A moment hierarchy for spins 1/2 on a 17-site fragment of the kagome lattice

All 17 sites have spin s = 1/2. H = Σ J Sᵢ·Sⱼ over 24 bonds:
J = 1 on the path 7–8–…–11, 1–2, 1–5, 2–3, 2–5, 3–6, 4–7, 4–8, 5–9, 5–10, 6–11, 7–12, 8–13, 9–13, 10–14, 11–14, 12–15, 13–16, 13–17, 15–16, 16–17
It has 131,072 states and 8 site symmetries. Enclose its ground-state energy E₀.

Bounds are rounded outwards (lower ones down, upper ones up). Gaps and percentages come from the printed bounds.

Luttinger–Tisza. As a matrix, J + diag(μ) ⪰ 0 for μ = 1 on {1,4,14,17} and 2 on {2,3,5…13,15,16}. Then H + ½Σ μSᵢ² is a sum of squares, and E₀ ≥ −½Σ μ s(s+1) = −½(4×1×0.75 + 13×2×0.75) ≥ −11.2500. With s² instead, unentangled states have ⟨H⟩ ≥ −3.7500.

Or split H into solvable pieces and their symmetry images, and add up the minima. S(A) sums the spins on the sites A:
  0.5 S(1,2,5)² ≥ 0.5×(1/2)×(3/2) = 0.375; likewise S(4,7,8)², S(10,11,14)² and S(13,16,17)²
  0.5 S₃·S(2,6) ≥ −0.5×(1/2)×(1 + 1) = −0.5; likewise S₆·S(3,11), S₁₂·S(7,15) and S₁₅·S(12,16)
  0.5 S(5,9,10)² ≥ 0.5×(1/2)×(3/2) = 0.375; likewise S(8,9,13)²
  0.5 S₂·S₃ ≥ −0.5×(1/2)×(1/2 + 1) = −0.375; likewise S₆·S₁₁, S₇·S₁₂ and S₁₅·S₁₆
Pairs in several pieces get their full J: 2×0.5 = 1 on 2–3, 3–6 (and pairs equivalent by symmetry). Subtract the squares' s(s+1) terms, 9×0.75 = 6.75. So E₀ ≥ 4×0.375 − 4×0.5 + 2×0.375 − 4×0.375 − 6.75 = −8. Luttinger–Tisza's optimum would make 0.5 S(5,9,10)² ≈ 0.00, below its minimum.

Singlets on 2–3, 4–8, 5–9, 6–11, 7–12, 10–14, 13–17, 15–16 give E₀ ≤ −8×0.75 = −6.

Matrix-product states of spin 1/2 keeping 10, 30 and 67 multiplets (0.6 s) certify E₀ ≤ −7.0849, −7.0856 and −7.0856. From below, minimize ⟨H⟩ over moments that obey ⟨O†O⟩ ≥ 0 for O in a growing span of operators, and two commutator conditions that any ground state meets. Quadratics are Sᵢ·Sⱼ, Sᵢ×Sⱼ and the symmetric traceless tensors SᵢᵃSⱼᵇ. Gaps are relative to the best trial energy, −7.0856:
  the identity and the 17 spins, which is Luttinger–Tisza with the best μ (30 moments, <0.1 s): E₀ ≥ −11.2500, gap 59%
  + quadratics on the 24 bonds (170 moments, <0.1 s): E₀ ≥ −7.5293, gap 6.3%
  + quadratics on 56 pairs within distance 2 (528 moments, 0.2 s): E₀ ≥ −7.3410, gap 3.6%
  + quadratics on all 136 pairs (1090 moments, 2 s): E₀ ≥ −7.2406, gap 2.2%
  + ⟨[H, Sᵢ·Sⱼ×Sₖ]⟩ = 0 (1090 moments, 2 s): E₀ ≥ −7.2177, gap 1.9%
  + ⟨[O†, [H, O]]⟩ ≥ 0 (1090 moments, 6 s): E₀ ≥ −7.2100, gap 1.8%
  + Sᵢ(Sⱼ·Sₖ) and Sᵢ·Sⱼ×Sₖ on connected sites (2005 moments, 9 s): E₀ ≥ −7.1091, gap 0.33%
So −0.41819 ≤ E₀/17 ≤ −0.41680. Entanglement gains at least −3.75 + 7.0856 = 3.3356, and the enclosure's width, 0.0235, is 0.70% of that.

The quadratics gain 4.0094 in reaching −7.2406. That bound falls to −7.2937 (1% of the gain lost) without Sᵢ·Sⱼ, falls to −7.3130 (2% of the gain lost) without Sᵢ×Sⱼ and falls to −7.2736 (under 1% of the gain lost) without the tensors.

Uncertified mean ⟨Sᵢ·Sⱼ⟩ in the last relaxation (trial state in brackets), for 36 of the 136 pairs:
  distance 1: −0.180 (−0.162) on 4 pairs like 1–2, −0.536 (−0.550) on 4 pairs like 1–5, −0.608 (−0.618) on 4 pairs like 2–3, 0.017 (0.017) on 4 pairs like 2–5, −0.313 (−0.302) on 2 pairs like 3–6, −0.218 (−0.212) on 4 pairs like 5–9, −0.191 (−0.188) on 2 pairs like 5–10
  distance 2: 0.096 (0.091) on 4 pairs like 1–3
  distance 3: −0.080 (−0.072) on 4 pairs like 1–6
  distance 4: 0.007 (0.022) on 4 pairs like 1–4
The pieces' gap of 13% arises as the trial state's unrounded correlations give 0.5 S(1,2,5)² ≈ 0.43 against 0.375, 0.5 S₃·S(2,6) ≈ −0.46 against −0.5, 0.5 S(5,9,10)² ≈ 0.51 against 0.375 and 0.5 S₂·S₃ ≈ −0.31 against −0.375.

With ⟨H⟩ at most the trial energy, quadratics and commutators certify that in any ground state ⟨Sᵢ·Sⱼ⟩, averaged over the 4 pairs like 2–5, is in [−0.186, 0.104], which leaves its sign open. Likewise S(S+1) ≤ 2.6, so the total spin is 1/2.